Closed walks for free fermions on a graph of six sites and six bonds

Each site has one fermion mode, and the number of particles is free. Enclose the lowest eigenvalue E₀ of
  (a) H = (c₁†c₂ − 2c₁†c₃ + c₂†c₄ + c₃†c₅ + c₄†c₅ − c₄†c₆ + h.c.)
  (b) H = (−c₁†c₂ − c₁†c₃ + c₂†c₄ − c₃†c₅ + c₄†c₅ − c₄†c₆ + h.c.) + c₁†c₁ + c₂†c₂ + c₃†c₃ + c₄†c₄ + c₅†c₅ − c₆†c₆
  (c) H = (−c₁†c₂ − 2c₁†c₃ − 2c₂†c₄ − c₃†c₅ − 2c₄†c₅ − c₄†c₆ + h.c.)

Bounds, including intermediate ones, are rounded outwards (lower ones down, upper ones up). Percentages come from the rounded numbers as printed.

(a) Let T be the one-particle matrix. Filling its negative levels gives E₀ = (tr T − S)/2, with S = tr |T|. S is bounded through the traces of powers of T, which are sums over closed walks. Here tr T = 0. Applied to each site's unit vector, T, T² and T³ give
  site 1 (and 3, in another order): (0, 1, −2, 0, 0, 0), (5, 0, 0, 1, −2, 0), (0, 6, −12, −2, 1, −1)
  site 2 (and 5): (1, 0, 0, 1, 0, 0), (0, 2, −2, 0, 1, −1), (6, 0, 1, 4, −2, 0)
  site 4: (0, 1, 0, 0, 1, −1), (1, 0, 1, 3, 0, 0), (−2, 4, −2, 0, 4, −3)
  site 6: (0, 0, 0, −1, 0, 0), (0, −1, 0, 0, −1, 1), (−1, 0, −1, −3, 0, 0)
Their squared norms add up to tr T² = 2·5 + 2·2 + 3 + 1 = 18, tr T⁴ = 2·30 + 2·10 + 11 + 3 = 94 and tr T⁶ = 2·186 + 2·57 + 49 + 11 = 546. By Hölder's inequality, √((tr T²)³/tr T⁴) ≤ S ≤ √(n tr T²) for n sites. That is √(18³/94) ≤ S ≤ √(6·18), or 7.8767 ≤ S ≤ 10.3924.

By the rows' sums of absolute values, every level has a size x between 0 and 3. Sum over the levels a polynomial that is nonnegative there, and whose only odd power is x:
  (2x − 3)²(3 − x)(x + 6) = −4x⁴ + 99x² − 243x + 162, so S ≤ (−4·94 + 99·18 + 162·6)/243 = 2378/243 ≤ 9.7861
  (2x² − 7x + 5)²(4x² + 28x + 59) = 16x⁶ − 272x⁴ + 2211x² − 3430x + 1475, so S ≤ (16·546 − 272·94 + 2211·18 + 1475·6)/3430 ≤ 9.2759
  x(x − 2)²(3 − x)(7x² + 49x + 100) = −7x⁶ + 131x⁴ − 1012x² + 1200x, so S ≥ (7·546 − 131·94 + 1012·18)/1200 = 2431/300 ≥ 8.1033
Finally, E₀ = −S/2.

Hence −4.6380 ≤ E₀ ≤ −4.0516, a gap of 14% of the upper bound's depth below the spectrum's mean (at 0). Numerically (uncertified) E₀ ≈ −4.3926, so the upper bound has 58% of the slack.

(b) Here tr T = 4. Applied to each site's unit vector, T, T² and T³ give
  site 1 (and 3): (1, −1, −1, 0, 0, 0), (3, −2, −2, −1, 1, 0), (7, −6, −6, −2, 2, 1)
  site 2 (and 5): (−1, 1, 0, 1, 0, 0), (−2, 3, 1, 2, 1, −1), (−6, 7, 2, 7, 2, −1)
  site 4: (0, 1, 0, 1, 1, −1), (−1, 2, −1, 4, 2, 0), (−2, 7, −2, 8, 7, −4)
  site 6: (0, 0, 0, −1, 0, −1), (0, −1, 0, 0, −1, 2), (1, −1, 1, −4, −1, −2)
So tr T² = 2·3 + 2·3 + 4 + 2 = 18, tr T⁴ = 2·19 + 2·20 + 26 + 6 = 110 and tr T⁶ = 2·130 + 2·143 + 186 + 24 = 756. By Hölder's inequality, √(18³/110) ≤ S ≤ √(6·18), or 7.2813 ≤ S ≤ 10.3924.

Now x ≤ 4:
  (2x − 3)²(4 − x)(x + 7) = −4x⁴ + 139x² − 363x + 252, so S ≤ (−4·110 + 139·18 + 252·6)/363 = 3574/363 ≤ 9.8458
  (2x² − 7x + 4)²(4x² + 28x + 57) = 16x⁶ − 296x⁴ + 2201x² − 2744x + 912, so S ≤ (16·756 − 296·110 + 2201·18 + 912·6)/2744 = 1759/196 ≤ 8.9745
  x(2x − 5)²(4 − x)(36x² + 324x + 845) = −144x⁶ + 4504x⁴ − 56325x² + 84500x, so S ≥ (144·756 − 4504·110 + 56325·18)/84500 ≥ 7.4233
Finally, E₀ = (4 − S)/2.

Hence −2.4873 ≤ E₀ ≤ −1.7116, a gap of 21% of the upper bound's depth below the spectrum's mean (at 2). Numerically E₀ ≈ −2.3501, so the upper bound has 82% of the slack.

(c) Here tr T = 0. Applied to each site's unit vector, T, T² and T³ give
  site 1 (and 3): (0, −1, −2, 0, 0, 0), (5, 0, 0, 2, 2, 0), (0, −9, −12, −4, −4, −2)
  site 2 (and 5): (−1, 0, 0, −2, 0, 0), (0, 5, 2, 0, 4, 2), (−9, 0, −4, −20, −2, 0)
  site 4: (0, −2, 0, 0, −2, −1), (2, 0, 2, 9, 0, 0), (−4, −20, −4, 0, −20, −9)
  site 6: (0, 0, 0, −1, 0, 0), (0, 2, 0, 0, 2, 1), (−2, 0, −2, −9, 0, 0)
So tr T² = 2·5 + 2·5 + 9 + 1 = 30, tr T⁴ = 2·33 + 2·49 + 89 + 9 = 262 and tr T⁶ = 2·261 + 2·501 + 913 + 89 = 2526. By Hölder's inequality, √(30³/262) ≤ S ≤ √(6·30), or 10.1515 ≤ S ≤ 13.4165.

Now x ≤ 5:
  (x − 2)²(5 − x)(x + 9) = −x⁴ + 57x² − 196x + 180, so S ≤ (−262 + 57·30 + 180·6)/196 = 632/49 ≤ 12.8980
  (x² − 4x + 3)²(x² + 8x + 19) = x⁶ − 23x⁴ + 235x² − 384x + 171, so S ≤ (2526 − 23·262 + 235·30 + 171·6)/384 = 143/12 ≤ 11.9167
  x(x − 3)²(5 − x)(11x² + 121x + 384) = −11x⁶ + 518x⁴ − 9531x² + 17280x, so S ≥ (11·2526 − 518·262 + 9531·30)/17280 = 2225/216 ≥ 10.3009
Finally, E₀ = −S/2.

Hence −5.9584 ≤ E₀ ≤ −5.1504, a gap of 16% of the upper bound's depth below the spectrum's mean (at 0). Numerically E₀ ≈ −5.5574, so the upper bound has 50% of the slack.